Ten s and d bosons between the U(5), O(6) and SU(3) limits: the lowest L = 0 level

In the interacting boson model of a nucleus, ten bosons occupy one s and five d states. With n_d the number of d bosons, d̃_m = (−1)^m d_(−m) and T_k = [d† × d̃] coupled to rank k,
H = 35 n_d − Q·Q + 5 T₄·T₄, Q = d†s + s†d̃ − 0.4 (√7/2) T₂,
in units of the quadrupole strength. Bound E, the lowest energy with angular momentum L = 0.

After allowing for any numerical error, bounds are rounded outwards (lower ones down, upper ones up), and gaps come from the printed numbers. In the pair matrices, diagonal elements are rounded down, and the others away from zero.

Q = 0.6 Q′ + 0.4 Q″ mixes generators of O(6) and SU(3), so Q·Q = 0.6 Q′·Q′ + 0.4 Q″·Q″ − 0.42 T₂·T₂. In the labels σ of O(6) and τ of O(5), Q′·Q′ = σ(σ + 4) − τ(τ + 3), while Q″·Q″ = C/2 − 3L(L + 1)/8 with the SU(3) Casimir C = λ² + μ² + λμ + 3λ + 3μ, and T₂·T₂ = [4n_d(n_d + 5) − 4τ(τ + 3) + L(L + 1)]/14. Also T₄·T₄ = 18n_d(n_d + 5)/35 − [3τ(τ + 3) + L(L + 1)]/14. So at L = 0, H = f − 0.6 σ(σ + 4) − 0.2 C, with f = (1696/35) n_d + (471/175) n_d² − (207/350) τ(τ + 3), and E is at least the sum of the parts' minima. This L allows τ = 0, 3, 6, 9 with n_d = τ, τ + 2, …, and f is least at n_d = 0, τ = 0. With σ ≤ 10 and C ≤ 20·23 (at λ = 20, μ = 0), E ≥ 0 − 84 − 92 ≥ −176.00. The first two parts both conserve τ, and together are tridiagonal in n_d, since σ(σ + 4) = 10·14 − P†P with P = d̃·d̃ − s². At τ = 0 the diagonal is (−30, 63.28, 32846/175, 60066/175, 92734/175, 5234/7) and the off-diagonal −0.6·(√900, √1568, √1620, √1056, √260), with no eigenvalue below −33.45. Next, τ = 3 has none below 97.79, τ = 6 none below 278.11 and τ = 9 none below 506.24. So E ≥ −33.45 − 92 ≥ −125.45.

H is also a sum over 45 pairs, once one-body terms are shared among 9 partners. On the pair states (s², d²) of spin 0, (sd, d²) of spin 2 and d² of spin 4, the pair Hamiltonian, rounded so that its lowest eigenvalues can only fall, is [−1.1112, −4.4722; −4.4722, 26.9333], [2.1911, 1.4967; 1.4967, 14.7561] and 9.4761, with lowest eigenvalues ≥ −1.8072, 2.0152 and 9.4761. So E ≥ 45·(−1.8072) ≥ −81.33. Fixing ⟨L·L⟩ = 0 gives −71.86. That optimum is no state, since its unrounded moments give ⟨T₃·T₃⟩ ≈ −0.99.

Squares of one-body operators can't be negative, so they can be subtracted from H first, as can any multiple of L·L, which vanishes in this sector. The best choice, rounded, is O₁†·O₁ + 1.91 T₃·T₃ + 0.995 L·L, with O₁ = −0.31 d†s + 1.46 s†d̃ + 0.26 (√7/2) T₂. The pair matrices become [−1.2179, −2.4481; −2.4481, 41.5638], [−1.3005, 0.9373; 0.9373, 15.3] and −1.3543, with lowest eigenvalues ≥ −1.3576, −1.3533 and −1.3543. So E ≥ 45·(−1.3576) ≥ −61.10. Unrounded, the bound is −61.08. Reoptimized, it falls to −65.31 without the squares of rank 2 and −61.09 without T₃·T₃, while any other one kind can be left out to these digits.

The lowest L = 0 states of the three symmetry limits, and diagonalization (203 states), give upper bounds. The relaxations' moments are uncertified.
source | bound on E | ⟨n_d⟩ | ⟨n_d²⟩ | ⟨Q·Q⟩ | ⟨T₄·T₄⟩
U(5) vibrator | ≤ −49.99 | 0 | 0 | 50.00 | 0
O(6) γ-soft rotor | ≤ 103.07 | 4.09 | 19.64 | 143.21 | 20.62
SU(3) rotor | ≤ 244.42 | 6.32 | 42.35 | 154.01 | 35.47
diagonalization | ≤ −60.86 | 0.25 | 0.55 | 74.37 | 0.93
with squares (30 ms) | ≥ −61.08 | 0.27 | 0.58 | 75.33 | 0.98
pairs and L·L (20 ms) | ≥ −71.86 | 0.25 | 2.46 | 92.10 | 2.32
So −61.08 ≤ E ≤ −60.86, with the lower bound from the unrounded squares, which aren't printed. Relative to the quadrupole energy 74.37, the gaps are 155% for the separate Casimirs, 87% for the tridiagonal bound, 15% for pairs with ⟨L·L⟩ fixed and 0.30% with squares.

Two lower bounds and the upper bound, for even L up to 8:
L | tridiagonal | with squares | E ≤
0 | −125.45 | −61.08 | −60.86
2 | −88.38 | −54.49 | −31.11
4 | −47.07 | −39.02 | 3.18
6 | −1.65 | −14.69 | 41.87
8 | 47.78 | 18.51 | 84.78
E(2) − E(0) lies between 6.37 and 29.97, and the ratio [E(4) − E(0)]/[E(2) − E(0)] between 0.73 and 10.06.